Two-mode Dicke model of 2 + 5 qubits with a diamagnetic term

Qubits with Pauli matrices X, Y, Z form groups of N = 2 and 5, and Σₛ sums over group s. They couple to two untruncated modes through q = a + a†, q′ = b + b† and yₛ = ΣₛXᵢ/√Nₛ. In units of a's quantum,
H = a†a + 4b†b + 0.5Σ₁Zᵢ + 2Σ₂Zᵢ + 0.1q² + 0.5qy₁ + 0.5qy₂ − 0.25q′y₁ + 0.2q′y₂.
Enclose the ground energy E over all spin sectors, and ⟨q²⟩.

Bounds and percentage ranges are rounded outwards (lower ends down, upper ends up), and product states' energies are rounded up. Gaps and percentage errors come from the printed numbers.

With |A|² = A†A, a†a = |a − a†|²/4 + q²/4 − 1/2, so the commuting coordinates x = (q, q′, y₁, y₂) have the potential xᵀKx/4, with K = [1.4, 0, 1, 1; 0, 4, −0.5, 0.4; 1, −0.5, 0, 0; 1, 0.4, 0, 0]. The qubits' splittings are Δ = 1, 4. If each group were an oscillator (Holstein–Primakoff), the squared frequencies would be the eigenvalues of diag(1, 4, 1, 4)(K + diag(0, 0, 1, 4)), so z⁴ − 34.4z³ + 325.64z² − 535.656z + 25.376 = 0 and z ≈ 0.0488, 2.01, 14.6, 17.7. The unrounded roots estimate E as (Σ√z − 10)/2 − 11 ≈ −11.1646. A product state with ⟨X⟩ = 0, 0, and each mode in its best Gaussian state, gives E ≤ −10.9083. Ritz's method on 8928 permutation-symmetric states about it gives E ≤ −11.1021, a gain of C ≈ 0.194.

From below, subtract |A|²/4 for one operator A on each mode and each qubit, as if the ground state were a Gaussian in x.
For a: A = (a − a†) + 1.007q + 0.553y₁ + 0.203y₂. Its commutator leaves (1.007 − 1)/2 = 0.0035.
For b: A = 2(b − b†) + 0.001q + 1.995q′ − 0.206y₁ + 0.1y₂. Its commutator leaves (3.99 − 4)/2 = −0.005.
For a qubit of group 1: A = −icY + 1.137(X − y₁/√2) + (0.473q − 0.088q′ + 0.97y₁ − 0.016y₂)/√2. Its own X has the weight 1.137 + (0.97 − 1.137)/2 = 1.0535, so c = 1/1.0535 ≈ 0.94922 makes the commutator supply 0.5Z. In the sum over the group, Σ(X − y/√N)² = N − y² and its cross terms cancel, so the group costs 2(c² + 1.137²)/4 ≤ 1.0969.
For a qubit of group 2: A = −icY + 2.01(X − y₂/√5) + (0.402q + 0.099q′ − 0.038y₁ + 1.996y₂)/√5. Its own X has the weight 2.01 + (1.996 − 2.01)/5 = 2.0072, so c = 4/2.0072 ≈ 1.99283, and the cost is 5(c² + 2.01²)/4 ≤ 10.0144.
Let W's rows be the linear forms in x that end each A. What is left of K is
K + diag(0, 0, 1.137², 2.01²) − WᵀW = [0.000617, −0.000169, −0.000199, 0.000655; −0.000169, 0.00243, 0.000092, 0.001488; −0.000199, 0.000092, 0.00218, −0.000291; 0.000655, 0.001488, −0.000291, 0.004619].
That is positive semidefinite, with the nonzero pivots 6.2e-4, 0.0024, 0.0021, 0.0028, so E ≥ 0.0035 − 0.005 − 1.0969 − 10.0144 = −11.1128.

With more digits, and with parts of W left out:
restriction | lower bound | gap/C | time
no x in the modes' A (adiabatic) | −13.501 | 12 | 20 ms
W diagonal | −12.303 | 6.2 | 20 ms
no q or q′ in the qubits' A | −11.350 | 1.3 | 20 ms
no y in the modes' A | −11.288 | 0.96 | 20 ms
no restriction | −11.1101 | 0.041 | 20 ms
The oscillator estimate is too low by 28% to 33% of C.

Re-optimized squares give H + 0.05q² ≥ −11.0441 and H − 0.05q² ≥ −11.1917. Subtracting E ≤ −11.1021 and dividing shows 1.16 ≤ ⟨q²⟩ ≤ 1.792 in the ground state, where a's vacuum has 1.

With one thing changed, and C taken afresh in each row:
change | product state's ⟨X⟩ | its energy | oscillator estimate | E | gap/C
mode–qubit couplings × 0.25 | 0, 0 | −10.908392 | −10.918241 | [−10.918205, −10.918194] | 0.0011
× 0.5 | 0, 0 | −10.90839 | −10.94997 | [−10.94924, −10.94903] | 0.0052
× 0.75 | 0, 0 | −10.9083 | −11.0133 | [−11.0076, −11.0061] | 0.015
× 1.5 | 0.924, 0.341 | −11.428 | unstable | [−11.723, −11.613] | 0.59
× 2 | 0.986, 0.68 | −13.478 | unstable | [−13.746, −13.572] | 1.9
each N × 4 | 0, 0 | −43.9083 | −44.1646 | [−44.1395, −44.1321] | 0.033
each N × 20 | 0, 0 | −219.9083 | −220.1646 | [−220.1573, −220.1531] | 0.017